A particle in a convex pentagon

The vertices are A(0, 0), B(9, 0), C(8, 3), D(5, 4) and E(0, 3). Bound the lowest eigenvalue λ of the continuum −∇² with hard walls.

Bounds are rounded outwards (lower ones down, upper ones up), and mean energies are rounded up. Gaps and errors come from the printed bounds.

Each side has a linear function d that vanishes on it, and a point's distance from it is d/|∇d|.

side | function | length | value at (4, 2) | length/distance
AB | d₁ = y | 9 | 2 | 9/2
BC | d₂ = 27 − 3x − y | √10 | 13 | 10/13
CD | d₃ = 17 − x − 3y | √10 | 7 | 10/7
DE | d₄ = x + 15 − 5y | √26 | 9 | 26/9
EA | d₅ = x | 3 | 4 | 3/4

The area is S = 29.5, the perimeter P = 23.424, and the last column adds up to Q = 10.337. As 8d₁ + d₃ + d₄ = 32, the inradius is R ≤ 32/(8 + √10 + √26) ≤ 1.968. With j = 2.4048255… the first zero of J₀, the classical inequalities for convex regions give:

name | inequality | bound
Hersch | λ ≥ (π/2R)² | 0.6370
Makai | λ ≥ (πP/4S)² | 0.3889
Faber–Krahn | λ ≥ πj²/S | 0.6158
Pólya–Szegő | λ ≤ j²Q/2S | 1.014
Pólya | λ ≤ (πP/2S)² | 1.556

Next, |∇ψ|² = (∂yψ)² + (∂xψ)². The longest chords in these directions are 4×(0, 1) (between D and (5, 0)) and 9×(1, 0) (between B and A). On a chord t×v, the squared derivative along v costs at least π²/t², so λ ≥ π²(1/16 + 1/81) ≥ 0.7386.

Barta's bound is the infimum of −∇²φ/φ for a positive φ. With φ = d₁ d₂^0.8 d₃^0.3 d₄^0.7 d₅^0.9 that ratio is

1.6/d₂² + 2.1/d₃² + 5.46/d₄² + 0.09/d₅² + 1.6/(d₁d₂) + 1.8/(d₁d₃) + 7/(d₁d₄) − 2.88/(d₂d₃) − 2.24/(d₂d₄) + 4.32/(d₂d₅) − 5.88/(d₃d₄) + 0.54/(d₃d₅) − 1.26/(d₄d₅).

Exact Bernstein coefficients on 19 triangles show it to be at least 0.616. At (4.7, 2.2), where d = (2.2, 10.7, 5.7, 8.7, 4.7), it is 0.6174. This bound is below Hersch's.

Crouzeix–Raviart elements prove λ₂ ≥ 1.37, so Temple's bound is mean − variance/(1.37 − mean). The trial states are d₁d₂d₃d₄d₅ times a polynomial. The mean energy and variance below belong to the polynomial that is best for Temple, and Rayleigh's upper bound has its own.

degree | terms | mean | variance | Temple | Rayleigh | gap/Rayleigh | time
0 | 1 | 1.142 | 1.18 | no bound | 1.142 | – | 6 ms
1 | 3 | 0.9410 | 0.17843 | 0.5250 | 0.9230 | 43% | 9 ms
2 | 6 | 0.9683 | 0.1424 | 0.6138 | 0.8972 | 32% | 10 ms
4 | 15 | 1.0625 | 0.1027 | 0.7285 | 0.8846 | 18% | 20 ms
6 | 28 | 1.0963 | 0.0864 | 0.7806 | 0.8819 | 11% | 30 ms
8 | 45 | 1.1084 | 0.07916 | 0.8058 | 0.88099 | 8.5% | 40 ms

Lehmann–Goerisch with 546 quintic finite-element functions gives 0.8802796 ≤ λ ≤ 0.8802803. Measured from the latter, Temple's error at degree 8 is about 100 times Rayleigh's. At D, with 150.3°, ψ grows as r^1.20, but these polynomials as r².